A moment hierarchy for spins 1 on a Möbius ladder with 10 rungs

All 20 sites have spin s = 1. H = Σ J Sᵢ·Sⱼ over 30 bonds:
J = 1 on the path 1–2–…–20, 1–20
J = −1 on 1–11, 2–12, 3–13, 4–14, 5–15, 6–16, 7–17, 8–18, 9–19, 10–20
It has 3.5×10⁹ states and 40 site symmetries. Enclose its ground-state energy E₀.

Bounds are rounded outwards (lower ones down, upper ones up). Gaps and percentages come from the printed bounds.

Luttinger–Tisza. The matrix J has det(x − J) = (x + 3)(x − 1)³(x² + x − 1)²(x² + 3x + 1)²(x⁴ − 4x³ + x² + 6x + 1)². Its lowest eigenvalue is −3, so J + μ ⪰ 0 for μ = 3. Then H + ½Σ μSᵢ² is a sum of squares, and E₀ ≥ −½Σ μ s(s+1) = −½(20×3×2) ≥ −60.000. With s² instead, unentangled states have ⟨H⟩ ≥ −30.000.

Or split H into solvable pieces and their symmetry images, and add up the minima. S(A) sums the spins on the sites A:
  0.5 S₁·S(2,20) ≥ −0.5×1×(2 + 1) = −1.5 [20 images]
  −S₁·S₁₁ ≥ −1×1 = −1; likewise S₂·S₁₂, S₃·S₁₃, S₄·S₁₄, S₅·S₁₅, S₆·S₁₆, S₇·S₁₇, S₈·S₁₈, S₉·S₁₉ and S₁₀·S₂₀
Pairs in several pieces get their full J: 2×0.5 = 1 on 1–2 (and pairs equivalent by symmetry). So E₀ ≥ −20×1.5 − 10×1 = −40. Luttinger–Tisza's optimum would make −S₁·S₁₁ ≈ −2.0, below its minimum.

From above, couple spins of sizes a and b to c (a ⊗ b → c), step by step. In a coupled state Sᵢ acts as gᵢS(A) (projection theorem), with g = 1 at first. Joining A to B adds the energy K times the product S(A)·S(B), where K = Σ J gᵢgⱼ over the bonds between them:
  Align S(1,5,9,11,15,19) to 6: g = 1/6, inner bonds −3×1×1 = −3.
  Align S(2,4,6,8,12,14,16,18) to 8: g = 1/8, inner bonds −4×1×1 = −4.
  Align S(3,7,13,17) to 4: g = 1/4, inner bonds −2×1×1 = −2.
  Align S(10,20) to 2: g = 1/2, inner bonds −1×1 = −1.
  S(2,4,6,8,12,14,16,18) with S(3,7,13,17), 8 ⊗ 4 → 4: product (20 − 72 − 20)/2 = −36, K = 8×1×(1/8)×(1/4) = 0.25, energy −9; g scales by (72 − 36)/20 = 9/5 and −4/5.
  S(1,5,9,11,15,19) with S(2,3,4,6,7,8,12,13,14,16,17,18), 6 ⊗ 4 → 2: product (6 − 42 − 20)/2 = −28, K = 8×1×(1/6)×(9/40) = 0.3, energy −8.4; g scales by (42 − 28)/6 = 7/3 and −4/3.
  S(1…9,11…19) with S(10,20), 2 ⊗ 2 → 0: product (0 − 6 − 6)/2 = −6, K = 4×1×(7/18)×(1/2) = 7/9, energy −14/3.
So E₀ ≤ −3 − 4 − 2 − 1 − 9 − 8.4 − 14/3 = −481/15, with S = 0.

Matrix-product states of spin 0 keeping 10, 30, 100 and 300 multiplets (10 s) certify E₀ ≤ −35.242, −35.554, −35.582 and −35.583. From below, minimize ⟨H⟩ over moments that obey ⟨O†O⟩ ≥ 0 for O in a growing span of operators, and two commutator conditions that any ground state meets. Quadratics are Sᵢ·Sⱼ, Sᵢ×Sⱼ and the symmetric traceless tensors SᵢᵃSⱼᵇ (also with i = j). Gaps are relative to the best trial energy, −35.583:
  the identity and the 20 spins, which is Luttinger–Tisza with the best μ (10 moments, <0.1 s): E₀ ≥ −60.000, gap 69%
  + quadratics on the 30 bonds (86 moments, <0.1 s): E₀ ≥ −36.759, gap 3.3%
  + quadratics on 70 pairs within distance 2 (239 moments, 0.2 s): E₀ ≥ −36.135, gap 1.6%
  + quadratics on all 190 pairs (540 moments, 1 s): E₀ ≥ −35.941, gap 1.0%
  + ⟨[H, Sᵢ·Sⱼ×Sₖ]⟩ = 0 (540 moments, 1 s): E₀ ≥ −35.926, gap 0.96%
  + ⟨[O†, [H, O]]⟩ ≥ 0 (540 moments, 4 s): E₀ ≥ −35.849, gap 0.75%
  + Sᵢ(Sⱼ·Sₖ) and Sᵢ·Sⱼ×Sₖ on connected sites (1390 moments, 8 s): E₀ ≥ −35.651, gap 0.19%
So −1.7826 ≤ E₀/20 ≤ −1.7791. Entanglement gains at least −30 + 35.583 = 5.583, and the enclosure's width, 0.068, is 1.2% of that.

The quadratics gain 24.059 in reaching −35.941. That bound falls to −37.743 (7% of the gain lost) without Sᵢ·Sⱼ, falls to −44.376 (35% of the gain lost) without Sᵢ×Sⱼ and barely changes without the tensors.

Uncertified mean ⟨Sᵢ·Sⱼ⟩ in the last relaxation (trial state in brackets), for 150 of the 190 pairs:
  distance 1: −1.327 (−1.324) on 20 pairs like 1–2, 0.910 (0.911) on 10 pairs like 1–11
  distance 2: 0.869 (0.872) on 20 pairs like 1–3, −0.986 (−0.986) on 20 pairs like 1–10
  distance 3: −0.782 (−0.791) on 20 pairs like 1–4, 0.823 (0.826) on 20 pairs like 1–9
  distance 4: 0.715 (0.724) on 20 pairs like 1–5
  distance 5: −0.708 (−0.721) on 20 pairs like 1–6
The pieces' gap of 12% arises as the trial state's unrounded correlations give 0.5 S₁·S(2,20) ≈ −1.32 against −1.5 and −S₁·S₁₁ ≈ −0.91 against −1.

With ⟨H⟩ at most the trial energy, quadratics and commutators certify that in any ground state ⟨Sᵢ·Sⱼ⟩, averaged over the 10 pairs like 1–11, is in [0.856, 0.936], out of [−2, 1]. Likewise S(S+1) ≤ 2.7, so the total spin is at most 1. As no loop is frustrated, Lieb–Mattis does better, and gives exactly 0.